Beyond T2 with three-electron density matrices: HBeOH with Be–O at 2 Å, (8e, 8o)

The model geometry is linear, with these bond lengths in Å: Be–O 1.39; Be–H1 1.33; O–H2 0.95. From there Be–O is set to 2 Å, the pieces moving rigidly. H is the Coulomb Hamiltonian of 8 electrons in the 8 natural orbitals of a ¹A₁ CASSCF/cc-pVDZ solution, with 3 inner orbitals (3 a₁) kept full. This finite model is defined by its integrals in double precision, and its lower bounds say nothing about the continuum.

Orbitals (C2v labels; main atomic weights; outer means beyond the valence shells):
1 (a₁): mainly s (σ); O 2s 78%, H2 1s 18%
2 (b₁), 3 (b₂): O 2pπ
4 (a₁): σ(Be–O, O–H2); O 2p 71%, H2 1s 13%
5 (a₁): σ*(Be–O, O–H2); Be 2p 26%, Be 2s 20%, O 2p 19%, non-valence 15%
6 (b₁), 7 (b₂): outer O pπ
8 (a₁): σ*(O–H2); H2 1s 43%, O 2s 13%, Be 2p 11%, non-valence 20%

The determinant Φ with occupations |22220000⟩ lies at −90.6034 hartree. E is H's lowest singlet eigenvalue, in millihartree (mEh) from there, and −E will be called the correlation energy. How much of the gap that the two-electron conditions leave do the four three-electron conditions close, and which of them matter?

Energy bounds are rounded outwards (lower ones down, upper ones up). The gaps and percentages that follow come from the printed numbers, except the last sentence's shares, which are rounded to add up to 100%.

⟨H⟩ is linear in the one- and two-electron density matrices (the moments), so its minimum under conditions that every state obeys is a lower bound, here certified in interval arithmetic. The minimizing moments are called the optimum. With annihilators a, occupations n = a†a and their total N, ⟨B†B⟩ ≥ 0 for any linear combination B of monomials aa (D), a†a† (Q) or a†a (G). For aaa (T1) or a†aa (T2), the three-electron terms cancel in ⟨B†B + BB†⟩ ≥ 0. The moments are spin-invariant, and obey the sum rules ⟨X(N − 8)⟩ = ⟨XS_z⟩ = 0 for X = 1 or a†a.

Full CI (492 ¹A₁ functions) gives a state Ψ with the leading weights |22220000⟩ 0.953, |21120110⟩ 0.0062, |21211100⟩ 0.0058, |22111010⟩ 0.0058, |22202000⟩ 0.0041, |20220200⟩ 0.0040. Ψ proves E ≤ −137.5212 and is numerically exact, so a lower bound's gap to that is its own slack. With two-electron moments alone:
conditions | E ≥ | gap | gap over −E | seconds
DQG | −149.11 | 11.5888 | 8.4% | 0.3
DQG+T1 | −141.94 | 4.4188 | 3.2% | 0.7
DQG+T1+T2 | −137.998 | 0.4768 | 0.35% | 3.7

T1 and T2 each ask only that a sum of two squares be positive. With three-electron moments as further unknowns, each square can be held positive alone: ⟨B†B⟩ ≥ 0 for B of type aaa (D3) and a†a†a† (Q3), which add up to T1, and a†aa (E3) and a†a†a (F3), which add up to T2. The sum rules, now also with X = a†a†aa, tie the 56 electron triples to the 28 pairs. The unknowns grow from 352 to 4,488, and the new conditions are matrices of these sizes, by spatial symmetry.
operators | a₁ | a₂ | b₁ | b₂
D3, Q3, spin 1/2 | 52 | 32 | 42 | 42
D3, Q3, spin 3/2 | 12 | 16 | 14 | 14
E3, F3, spin 1/2 | 160 | 96 | 128 | 128
E3, F3, spin 3/2 | 64 | 48 | 56 | 56

Each line below adds some of them to DQG+T1+T2. An eigenvalue is the least value of a condition's mean square over B with coefficients of norm 1, and the last column has those below −10⁻⁵ of the conditions left out, at the optimum found. That optimum is uncertified. Its three-electron moments do not enter ⟨H⟩ and need not be unique, so one violated inequality can sometimes be mended at no cost, even where the whole condition cannot.
added | E ≥ | gap over −E | share of the DQG+T1+T2 gap closed | seconds | eigenvalues
D3 and Q3 | −137.998 | 0.35% | 0% | 71 | E3 −0.0026, F3 −0.0027
E3 | −137.6220 | 0.073% | 79% | 90 | Q3 −0.00029, F3 −0.00046
F3 | −137.6137 | 0.067% | 81% | 78 | D3 −0.00024, E3 −0.00043
E3 and F3 | −137.5455 | 0.018% | 95% | 85 | –
all four | −137.5452 | 0.017% | 95% | 86 | –

With E3, the optimum violates F3, for example on orbitals 1 [mainly s (σ)], 2 [O 2pπ], 4 [σ(Be–O, O–H2)], 5 [σ*(Be–O, O–H2)] and 8 [σ*(O–H2)]. Take B₁ = a†₂↑a†₅↑a₈↓, B₂ = a†₂↑a†₄↑a₁↓ and B₃ = a†₁↑a†₄↑a₂↓.
rounded mean of | Ψ | optimum
B₁†B₁ = (1−n₂↑)(1−n₅↑)n₈↓ = n₈↓ − n₂↑n₈↓ − n₅↑n₈↓ + n₂↑n₅↑n₈↓ | 0.001840 | 0.001843
B₂†B₂ = n₁↓(1−n₂↑)(1−n₄↑) | 0.001131 | 0.001097
B₃†B₃ = (1−n₁↑)n₂↓(1−n₄↑) | 0.000408 | 0.000382
B₁†B₂ = (1−n₂↑)a†₄↑a†₈↓a₅↑a₁↓ | −0.001177 | −0.001183
B₁†B₃ = a†₈↓a₅↑a₂↑a†₁↑a†₄↑a₂↓ = −a†₁↑a†₄↑a†₈↓a₅↑a₂↓a₂↑ | −0.000372 | −0.000363
B₂†B₃ = −(1−n₄↑)a†₁↑a†₁↓a₂↓a₂↑ | −0.000030 | −0.000191
For B = B₁ + B₂ + B₃, the last column gives ⟨B†B⟩ = 0.001843 + 0.001097 + 0.000382 − 2×0.001183 − 2×0.000363 − 2×0.000191 = −0.000152, against 0.000221 in Ψ. T2 lets this pass, because the optimum's ⟨BB†⟩ is about 0.013, which makes up for it. Imposing this 3×3 block alone gives E ≥ −137.6218, closing 0.2% of the gap of that rung.

With F3, the optimum violates E3, for example on orbitals 1 [mainly s (σ)], 2 [O 2pπ], 5 [σ*(Be–O, O–H2)], 6 [outer O pπ] and 8 [σ*(O–H2)]. Take B₁ = a†₂↓a₅↑a₁↑, B₂ = a†₆↓a₈↑a₅↑ and B₃ = a†₅↓a₈↑a₆↑.
rounded mean of | Ψ | optimum
B₁†B₁ = n₁↑(1−n₂↓)n₅↑ = n₁↑n₅↑ − n₁↑n₂↓n₅↑ | 0.00228 | 0.00229
B₂†B₂ = n₅↑(1−n₆↓)n₈↑ | 0.00042 | 0.00038
B₃†B₃ = (1−n₅↓)n₆↑n₈↑ | 0.00038 | 0.00037
B₁†B₂ = −n₅↑a†₁↑a†₆↓a₈↑a₂↓ | −0.00090 | −0.00090
B₁†B₃ = a†₁↑a†₅↑a₂↓a†₅↓a₈↑a₆↑ = −a†₁↑a†₅↑a†₅↓a₈↑a₆↑a₂↓ | −0.00015 | −0.00015
B₂†B₃ = −n₈↑a†₅↑a†₅↓a₆↓a₆↑ | −0.00002 | −0.00018
For B = B₁ + 2B₂ + B₃, the last column gives ⟨B†B⟩ = 0.00229 + 4×0.00038 + 0.00037 − 4×0.00090 − 2×0.00015 − 4×0.00018 = −0.00044, against 0.00036 in Ψ. T2 lets this pass, because the optimum's ⟨BB†⟩ is about 0.027, which makes up for it. Imposing this 3×3 block alone gives E ≥ −137.6132, closing 0.5% of the gap of that rung.

The optima can be compared with Ψ. In this selection, n with no arrow counts both spins, and S is an orbital's spin.
rounded mean of | Ψ | all four | DQG+T1+T2 | DQG
n₁ | 1.984 | 1.984 | 1.984 | 1.980
n₂, n₃ | 1.973 | 1.973 | 1.973 | 1.971
n₄ | 1.972 | 1.972 | 1.972 | 1.970
n₅ | 0.026 | 0.026 | 0.027 | 0.031
n₆, n₇ | 0.026 | 0.026 | 0.026 | 0.029
n₈ | 0.019 | 0.019 | 0.019 | 0.021
a†₅↑a†₅↓a₄↓a₄↑ | −0.065 | −0.065 | −0.066 | −0.073
a†₆↑a†₆↓a₂↓a₂↑ | −0.065 | −0.065 | −0.066 | −0.065
a†₈↑a†₈↓a₁↓a₁↑ | −0.033 | −0.033 | −0.033 | −0.011
S₂·S₆ | −0.010 | −0.010 | −0.010 | −0.010
S₄·S₅ | −0.010 | −0.010 | −0.010 | −0.009

So −137.5452 ≤ E ≤ −137.5212. The three-electron conditions divide the gap by about 0.4768/0.0240 = 20, for 23 times the run time. What is left is the sum of the certificate's squares in Ψ. In the one found, before rounding, F3 holds 50%, E3 holds 47% and the others 3%.